Lower bounds from spin-reflection positivity for a truncated tetrahedron in the attractive Hubbard model

The 12 sites have one orbital each, and the 18 bonds are 1–2–…–12, 1–3, 1–10, 2–7, 4–12, 5–12, 6–8 and 9–11. The Hamiltonian is H = −t Σ hᵢⱼ + U Σ nᵢ↑nᵢ↓, where hᵢⱼ = Σσ (c†ᵢσ cⱼσ + h.c.) hops along a bond. Here t = 1 and U = −3, so energies are in units of t.

E(N) is the lowest energy of this finite lattice model with N electrons. We certify E(4) and its even neighbours.

Bounds are rounded outwards (lower ones down, upper ones up), unless marked ≈. Differences and percentages come from the printed numbers, and errors marked < are rounded up.

Every multiplet of 4 electrons has a state with two of each spin. Its amplitudes form a 66×66 matrix W, indexed by the up and down occupations a and b. H acts as L(W) = TW + WT + D∘W, where T is the one-body operator for two spinless fermions, ∘ multiplies entries and D(a, b) = −3a·b. So D is minus a Gram matrix.

Replacing a Hermitian W by |W| can't raise that term and changes no other, so some lowest state has W₀ ⪰ 0 (Lieb). If W ≻ 0 and L(W) ⪰ eW, then E(4) tr(W₀W) = tr(W₀L(W)) ≥ e tr(W₀W). This matrix form of Barta's bound needs only 66×66 factorizations for 4,356 amplitudes. The one-electron levels are −3, −2 (three times), 0 (twice), 1 (three times) and 2 (three times). W = 1 has L(W) = 2T − 6, so the lowest two give e ≈ 2×(−5.000) − 6 = −16.000. The best determinant found gives −11.35552 and a converged Lanczos vector −12.20892. Errors below are measured from the latter, as shares of the correlation energy between the two, 0.85340.

The matrix exp(−βT) is a number-projected BCS state, and multiplying its entries by exp(−gD), a Gutzwiller factor, keeps it positive. With tr W² = 1 and δ = 10⁻⁷ added to the diagonal, the largest e and the Rayleigh quotient bracket E(4) (a dash is below −100):

β | g = 0 | g = 0.05 | g = 0.1 | g = 0.2 | g = 0.3
0.3 | [−13.3, −10.8] | [−13.5, −10.5] | [−13.8, −10.0] | [−14.2, −9.2] | [−14.5, −8.5]
0.5 | [−15.9, −11.84] | [−12.76, −11.70] | [−12.97, −11.44] | [−13.5, −10.6] | [−13.9, −9.8]
0.7 | [−42, −11.96] | [−16.3, −12.03] | [−12.57, −11.97] | [−12.99, −11.46] | [−13.5, −10.6]
1.5 | [–, −11.69] | [−35, −11.97] | [−18.0, −12.144] | [−12.71, −12.09] | [−12.86, −11.56]
3 | [–, −11.54] | [−43, −11.83] | [−25, −12.04] | [−16.0, −12.09] | [−14.0, −11.67]
10 | [–, −11.50] | [−46, −11.79] | [−26, −11.99] | [−16.4, −12.07] | [−14.6, −11.68]

The best lower bound here, at β = 0.7 and g = 0.1, errs by 42%, and the best upper bound, at β = 1.5 and g = 0.1, by 7.6%. The latter state's own lower bound is worse than that of W = 1. Lanczos vectors grown from W = 1 needn't be positive, so δ is tuned for their lower bounds.

steps | least eigenvalue of W | δ | E(4) ≥ | error | E(4) ≤ | error
4 | −0.01 | 0.03 | −12.63 | 49% | −11.949 | 30%
8 | 0.002 | 0.03 | −12.48 | 32% | −12.2072 | 0.20%
12 | 0.002 | 10⁻⁴ | −12.2155 | 0.77% | −12.20892 | <0.002%

After 34 Lanczos steps, W's eigenvalues begin 0.530, 0.530, 0.530, 0.146 and 0.146. With δ = 10⁻⁷ it proves −12.20893 ≤ E(4) ≤ −12.20892, in 0.01 s. Other sectors go the same way.

N | size of W | free electrons | E(N) ≥ | E(N) ≤ | E(N) − E(N − 2)
2 | 12 | −6.000 | −6.5338 | −6.5337 | –
4 | 66 | −10.000 | −12.2090 | −12.2089 | [−5.6753, −5.6751]
6 | 220 | −14.000 | −17.7497 | −17.7496 | [−5.5408, −5.5406]
8 | 495 | −18.000 | −23.1848 | −23.1847 | [−5.4352, −5.4350]

So at N = 4 the next pair costs 0.1343 to 0.1347 more than the last, against 0.000 for free electrons.